Building the Kantorovich potential of four electrons on 9 sites of a face-centred cubic lattice

A finite lattice model has four electrons, at most one per site. With coordinates in units of 1/√2, the sites are A (1,0,0), B (0,1,0), C (2,0,1), D (1,1,1), E (3,1,1), F (1,0,2), G (2,1,2), H (3,2,2), J (2,2,3). The Coulomb pair energy 36/r is rounded to w = 36, 25, 21, 18, 16, 15, 14 at squared distances r² = 1, 2, 3, 4, 5, 6, 7. The mean occupations are ρ = A 0.35, B 0.95, C 0.35, D 0.4, E 0.95, F 0.2, G 0.35, H 0.3, J 0.15. A plan is a mixture of configurations (lists of occupied sites) with these means, and V is the least mean repulsion of any plan. No quantum state with these occupations has less.

The pair energies are
   B  C  D  E  F  G  H  J
A 36 36 36 21 25 21 15 14
B    21 36 16 21 18 14 14
C       36 36 36 36 21 18
D          25 36 36 21 21
E             21 36 36 21
F                36 18 21
G                   36 36
H                      36

Given any potential u on the sites, call a configuration's repulsion minus its sum of u its net energy. If c is the lowest of the 126 net energies, averaging gives V ≥ c + Σ u_i ρ_i. Start from the Fermi–Amaldi potential, 3/4 of Σ_{j≠i} w_ij ρ_j, rounded: u = A 75, B 50, C 82, D 84, E 57, F 73, G 82, H 68, J 60. The lowest is ADFH, with c = 151 − 75 − 84 − 73 − 68 = −149, so V ≥ −149 + 262.9 = 113.9.

If every lowest configuration has at most k electrons in a set S, but ρ(S) > k, raising u on S by δ gains δ(ρ(S) − k), until a fuller configuration ties. Each step scans many sets for an S with a large gain. It lists the configurations that are lowest, then one that ties with them soonest and its present net energy. A site written twice counts double, and is raised by 2δ.
1. S = BDE has ρ = 2.3 but gets 1 from ADFH. ADEJ has 2 there, at 138 − 75 − 84 − 57 − 60 = −138, so δ = 11. Now u = (75, 61, 82, 95, 68, 73, 82, 68, 60), c = −160, V ≥ 128.2.
2. S = BEG has ρ = 2.25 but gets at most 1 from ADEJ, ADFH. BDEJ has 2 there, at 133 − 61 − 95 − 68 − 60 = −151, so δ = 9. Now u = (75, 70, 82, 95, 77, 73, 91, 68, 60), c = −169, V ≥ 139.45.
3. S = ABCEFH has ρ = 3.1 but gets 2 from ADEJ, BDEJ. BCDH has 3 there, at 149 − 70 − 82 − 95 − 68 = −166, so δ = 3. Now u = (78, 73, 85, 95, 80, 76, 91, 71, 60), c = −175, V ≥ 142.75.
4. S = ABCDEF has ρ = 3.2 but gets 3 from ADEJ, BCDH, BDEJ, BEFJ. BDEF has 4 there, at 155 − 73 − 95 − 80 − 76 = −169, so δ = 6. Now u = (84, 79, 91, 101, 86, 82, 91, 71, 60), c = −193, V ≥ 143.95.
5. S = CE has ρ = 1.3 but gets 1 from ADEJ, BCDH, BDEF, BDEJ, BEFJ. BCEJ has 2 there, at 126 − 79 − 91 − 86 − 60 = −190, so δ = 3. Now u = (84, 79, 94, 101, 89, 82, 91, 71, 60), c = −196, V ≥ 144.85.
6. S = EGH has ρ = 1.6 but gets 1 from ADEJ, BCDH, BCEJ, BDEF, BDEJ, BEFJ. ABEG has 2 there, at 148 − 84 − 79 − 89 − 91 = −195, so δ = 1. Now u = (84, 79, 94, 101, 90, 82, 92, 72, 60), c = −197, V ≥ 145.45.
7. S = CDEG has ρ = 2.05 but gets at most 2 from ABEG, ADEJ, BCDH, BCEJ, BDEF, BDEJ, BEFH, BEFJ. BDEG has 3 there, at 167 − 79 − 101 − 90 − 92 = −195, so δ = 2. Now u = (84, 79, 96, 103, 92, 82, 94, 72, 60), c = −201, V ≥ 145.55.
8. S = EH has ρ = 1.25 but gets 1 from ABEG, ADEJ, BCDH, BCEJ, BDEF, BDEG, BDEJ. BEFH has 2 there, at 126 − 79 − 92 − 82 − 72 = −199, so δ = 2. Now u = (84, 79, 96, 103, 94, 82, 94, 74, 60), c = −203, V ≥ 146.05.
9. S = ABCDEEH has ρ = 4.25 but gets 4 from ABEG, ADEJ, BCDH, BCEJ, BDEF, BDEG, BDEJ, BEFH. BCDE has 5 there, at 170 − 79 − 96 − 103 − 94 = −202, so δ = 1. Now u = (85, 80, 97, 104, 96, 82, 94, 75, 60), c = −207, V ≥ 146.3.

The lowest configurations can now be mixed into ρ, and such a plan attains the bound:
probability | configuration | repulsion | sum of u
0.3 | ABEG | 36 + 21 + 21 + 16 + 18 + 36 = 148 | 355
0.2 | BCDE | 21 + 36 + 16 + 36 + 36 + 25 = 170 | 377
0.2 | BEFH | 16 + 21 + 14 + 21 + 36 + 18 = 126 | 333
0.1 | BCEJ | 21 + 16 + 14 + 36 + 18 + 21 = 126 | 333
0.05 | ADEJ | 36 + 21 + 14 + 25 + 21 + 21 = 138 | 345
0.05 | BCDH | 21 + 36 + 14 + 36 + 21 + 21 = 149 | 356
0.05 | BDEG | 36 + 16 + 18 + 25 + 36 + 36 = 167 | 374
0.05 | BDEH | 36 + 16 + 14 + 25 + 21 + 36 = 148 | 355
Hence V = 0.3·148 + 0.2·170 + 0.2·126 + 0.1·126 + 0.05·138 + 0.05·149 + 0.05·167 + 0.05·148 = 146.3, which is 28.82 below the mean field, Σ_{i<j} w_ij ρ_i ρ_j = 175.12. Relative to that 28.82, the gap was 112% initially, 24% after step 2, 5.0% after step 5, 2.6% after step 7 and 0.87% after step 8.

Other starting points would have given:
trial potential | u, rounded | lowest | V ≥ | gap
zero | 0, 0, 0, 0, 0, 0, 0, 0, 0 | BEFJ | 114 | 112%
the Hartree potential Σ_{j≠i} w_ij ρ_j | 100, 66, 110, 112, 76, 97, 109, 90, 80 | ADFH | 101.75 | 155%
the potential of ρ less the one unit of charge nearest the site (its own first) | 77, 65, 87, 91, 74, 68, 86, 65, 53 | BCDH | 138 | 29%